A ground-state mean from energy bounds: a compass model in a field on an open chain of four sites

Each site has a spin ½ with Pauli matrices X, Y, Z, and a string is a product of these. Enclose ⟨O⟩ in any ground state, for
  (a) H = −2X₁X₂ − 4Z₂Z₃ − 2X₃X₄ − Y₁ − 2Y₂ − 2Y₃ − Y₄
    O = Z₂Z₃
  (b) H = −3X₁X₂ − 3Z₂Z₃ − 3X₃X₄ − Z₁ − Z₂ − Z₃ − Z₄
    O = Z₂Z₃
  (c) H = −X₁X₂ + 3Z₂Z₃ − X₃X₄ − Y₁ − Y₂ − Y₃ − Y₄
    O = Y₁ + Y₂ + Y₃ + Y₄

Bounds are rounded outwards (lower ones down, upper ones up). Percentages come from the rounded numbers as printed.

(a) For an upper bound, start from the state with Y₁ = Y₂ = Y₃ = Y₄ = 1. With c = cos θ and s = sin θ, U = exp(iθG/2) has U†PU = cP + i·sPG if P anticommutes with G. Apply U in turn for
  G = X₂Z₃, c₁ = 21/29, s₁ = −20/29
  G = X₁Z₂, c₂ = 15/17, s₂ = 8/17
  G = Z₃X₄, c₃ = 15/17, s₃ = 8/17
Only products of the fixed strings have nonzero means in the starting state, so ⟨X₁X₂⟩ = c₁s₂ = 168/493, ⟨Z₂Z₃⟩ = −s₁ = 20/29, ⟨X₃X₄⟩ = c₁s₃ = 168/493, ⟨Y₁⟩ = c₂ = 15/17, ⟨Y₂⟩ = c₁c₂ = 315/493, ⟨Y₃⟩ = c₁c₃ = 315/493, ⟨Y₄⟩ = c₃ = 15/17. This gives ⟨H⟩ = −2·(168/493) − 4·(20/29) − 2·(168/493) − 15/17 − 2·(315/493) − 2·(315/493) − 15/17 = −4162/493 ≤ −8.4421.

If K = H + λO has ⟨K⟩ ≥ L in every state, then in a ground state λ⟨O⟩ is at least L minus the trial energy.

For λ = 3/2, K = −2X₁X₂ − (5/2)Z₂Z₃ − 2X₃X₄ − Y₁ − 2Y₂ − 2Y₃ − Y₄. On any set of mutually anticommuting strings P, Σ⟨P⟩² ≤ 1, because the operator Σ⟨P⟩P has the mean Σ⟨P⟩² and squares to that same number. These inequalities can be added with weights. The weighted sets
  2 × {X₁X₂, Y₁}
  5 × {X₁X₂, Z₂Z₃, Y₂}
  5 × {Z₂Z₃, X₃X₄, Y₃}
  2 × {X₃X₄, Y₄}
add up to 7⟨X₁X₂⟩² + 10⟨Z₂Z₃⟩² + 7⟨X₃X₄⟩² + 2⟨Y₁⟩² + 5⟨Y₂⟩² + 5⟨Y₃⟩² + 2⟨Y₄⟩² ≤ 14. By Cauchy–Schwarz, with each squared coupling divided by its coefficient in that sum,
  ⟨K⟩² ≤ 14·(4/7 + (25/4)/10 + 4/7 + 1/2 + 4/5 + 4/5 + 1/2) = 1223/20,
so ⟨O⟩ ≥ (−√(1223/20) + 8.4421)/(3/2) ≥ 0.414.

For λ = −3, K = −2X₁X₂ − 7Z₂Z₃ − 2X₃X₄ − Y₁ − 2Y₂ − 2Y₃ − Y₄. The weighted sets
  1 × {X₁X₂, Y₁}
  4 × {X₁X₂, Z₂Z₃, Y₂}
  4 × {Z₂Z₃, X₃X₄, Y₃}
  1 × {X₃X₄, Y₄}
add up to 5⟨X₁X₂⟩² + 8⟨Z₂Z₃⟩² + 5⟨X₃X₄⟩² + ⟨Y₁⟩² + 4⟨Y₂⟩² + 4⟨Y₃⟩² + ⟨Y₄⟩² ≤ 10. By Cauchy–Schwarz,
  ⟨K⟩² ≤ 10·(4/5 + 49/8 + 4/5 + 1 + 4/4 + 4/4 + 1) = 469/4,
so ⟨O⟩ ≤ (√(469/4) − 8.4421)/3 ≤ 0.796.

Hence 0.414 ≤ ⟨O⟩ ≤ 0.796, which is 19% of [−1, 1]. Numerically (uncertified) ⟨O⟩ ≈ 0.601.

(b) For an upper bound, take these blocks side by side (unnormalized, with Z = 1 on ↑):
  3|↑↑⟩ + |↓↓⟩ on sites 1 and 2, with ⟨Z₁⟩ = ⟨Z₂⟩ = 4/5, ⟨X₁X₂⟩ = 3/5
  3|↑↑⟩ + |↓↓⟩ on sites 3 and 4, with ⟨Z₃⟩ = ⟨Z₄⟩ = 4/5, ⟨X₃X₄⟩ = 3/5
A term's mean is the product of its parts' means in the blocks. This gives ⟨H⟩ = −3·(3/5) − 3·(4/5)·(4/5) − 3·(3/5) − 4/5 − 4/5 − 4/5 − 4/5 = −8.72.

For λ = 3, K = −3X₁X₂ − 3X₃X₄ − Z₁ − Z₂ − Z₃ − Z₄. The weighted sets
  1 × {X₁X₂, Z₁}
  1 × {X₁X₂, Z₂}
  1 × {X₃X₄, Z₃}
  1 × {X₃X₄, Z₄}
add up to 2⟨X₁X₂⟩² + 2⟨X₃X₄⟩² + ⟨Z₁⟩² + ⟨Z₂⟩² + ⟨Z₃⟩² + ⟨Z₄⟩² ≤ 4. By Cauchy–Schwarz,
  ⟨K⟩² ≤ 4·(9/2 + 9/2 + 1 + 1 + 1 + 1) = 52,
so ⟨O⟩ ≥ (−√52 + 8.72)/3 ≥ 0.502.

For λ = −4, K = −3X₁X₂ − 7Z₂Z₃ − 3X₃X₄ − Z₁ − Z₂ − Z₃ − Z₄. The weighted sets
  1 × {X₁X₂, Z₁}
  1 × {X₁X₂, Z₂}
  4 × {X₁X₂, Z₂Z₃}
  3 × {Z₂Z₃, X₃X₄}
  1 × {X₃X₄, Z₃}
  1 × {X₃X₄, Z₄}
add up to 6⟨X₁X₂⟩² + 7⟨Z₂Z₃⟩² + 5⟨X₃X₄⟩² + ⟨Z₁⟩² + ⟨Z₂⟩² + ⟨Z₃⟩² + ⟨Z₄⟩² ≤ 11. By Cauchy–Schwarz,
  ⟨K⟩² ≤ 11·(9/6 + 49/7 + 9/5 + 1 + 1 + 1 + 1) = 1573/10,
so ⟨O⟩ ≤ (√(1573/10) − 8.72)/4 ≤ 0.956.

Hence 0.502 ≤ ⟨O⟩ ≤ 0.956, which is 23% of [−1, 1]. Numerically ⟨O⟩ ≈ 0.702.

(c) For an upper bound, start from the state with Y₁ = Y₂ = Y₃ = Y₄ = 1. Apply U in turn for
  G = X₂Z₃, c₁ = 3/5, s₁ = 4/5
  G = X₃Z₄, c₂ = 24/25, s₂ = 7/25
  G = Z₁X₂, c₃ = 24/25, s₃ = 7/25
Then ⟨X₁X₂⟩ = s₃ = 7/25, ⟨Z₂Z₃⟩ = −s₁c₂c₃ = −2304/3125, ⟨X₃X₄⟩ = s₂ = 7/25, ⟨Y₁⟩ = c₃ = 24/25, ⟨Y₂⟩ = c₁c₃ = 72/125, ⟨Y₃⟩ = c₁c₂ = 72/125, ⟨Y₄⟩ = c₂ = 24/25. This gives ⟨H⟩ = −7/25 + 3·(−2304/3125) − 7/25 − 24/25 − 72/125 − 72/125 − 24/25 ≤ −5.8438.

For λ = 1/2, K = −X₁X₂ + 3Z₂Z₃ − X₃X₄ − (1/2)Y₁ − (1/2)Y₂ − (1/2)Y₃ − (1/2)Y₄. The weighted sets
  1 × {X₁X₂, Y₁}
  3 × {X₁X₂, Z₂Z₃, Y₂}
  3 × {Z₂Z₃, X₃X₄, Y₃}
  1 × {X₃X₄, Y₄}
add up to 4⟨X₁X₂⟩² + 6⟨Z₂Z₃⟩² + 4⟨X₃X₄⟩² + ⟨Y₁⟩² + 3⟨Y₂⟩² + 3⟨Y₃⟩² + ⟨Y₄⟩² ≤ 8. By Cauchy–Schwarz,
  ⟨K⟩² ≤ 8·(1/4 + 9/6 + 1/4 + (1/4)/1 + (1/4)/3 + (1/4)/3 + (1/4)/1) = 64/3,
so ⟨O⟩ ≥ (−√(64/3) + 5.8438)/(1/2) ≥ 2.449.

For λ = −1/2, K = −X₁X₂ + 3Z₂Z₃ − X₃X₄ − (3/2)Y₁ − (3/2)Y₂ − (3/2)Y₃ − (3/2)Y₄. The weighted sets
  2 × {X₁X₂, Y₁}
  3 × {X₁X₂, Z₂Z₃, Y₂}
  3 × {Z₂Z₃, X₃X₄, Y₃}
  2 × {X₃X₄, Y₄}
add up to 5⟨X₁X₂⟩² + 6⟨Z₂Z₃⟩² + 5⟨X₃X₄⟩² + 2⟨Y₁⟩² + 3⟨Y₂⟩² + 3⟨Y₃⟩² + 2⟨Y₄⟩² ≤ 10. By Cauchy–Schwarz,
  ⟨K⟩² ≤ 10·(1/5 + 9/6 + 1/5 + (9/4)/2 + (9/4)/3 + (9/4)/3 + (9/4)/2) = 113/2,
so ⟨O⟩ ≤ (√(113/2) − 5.8438)/(1/2) ≤ 3.346.

Hence 2.449 ≤ ⟨O⟩ ≤ 3.346, which is 11% of [−4, 4]. Numerically ⟨O⟩ ≈ 3.013.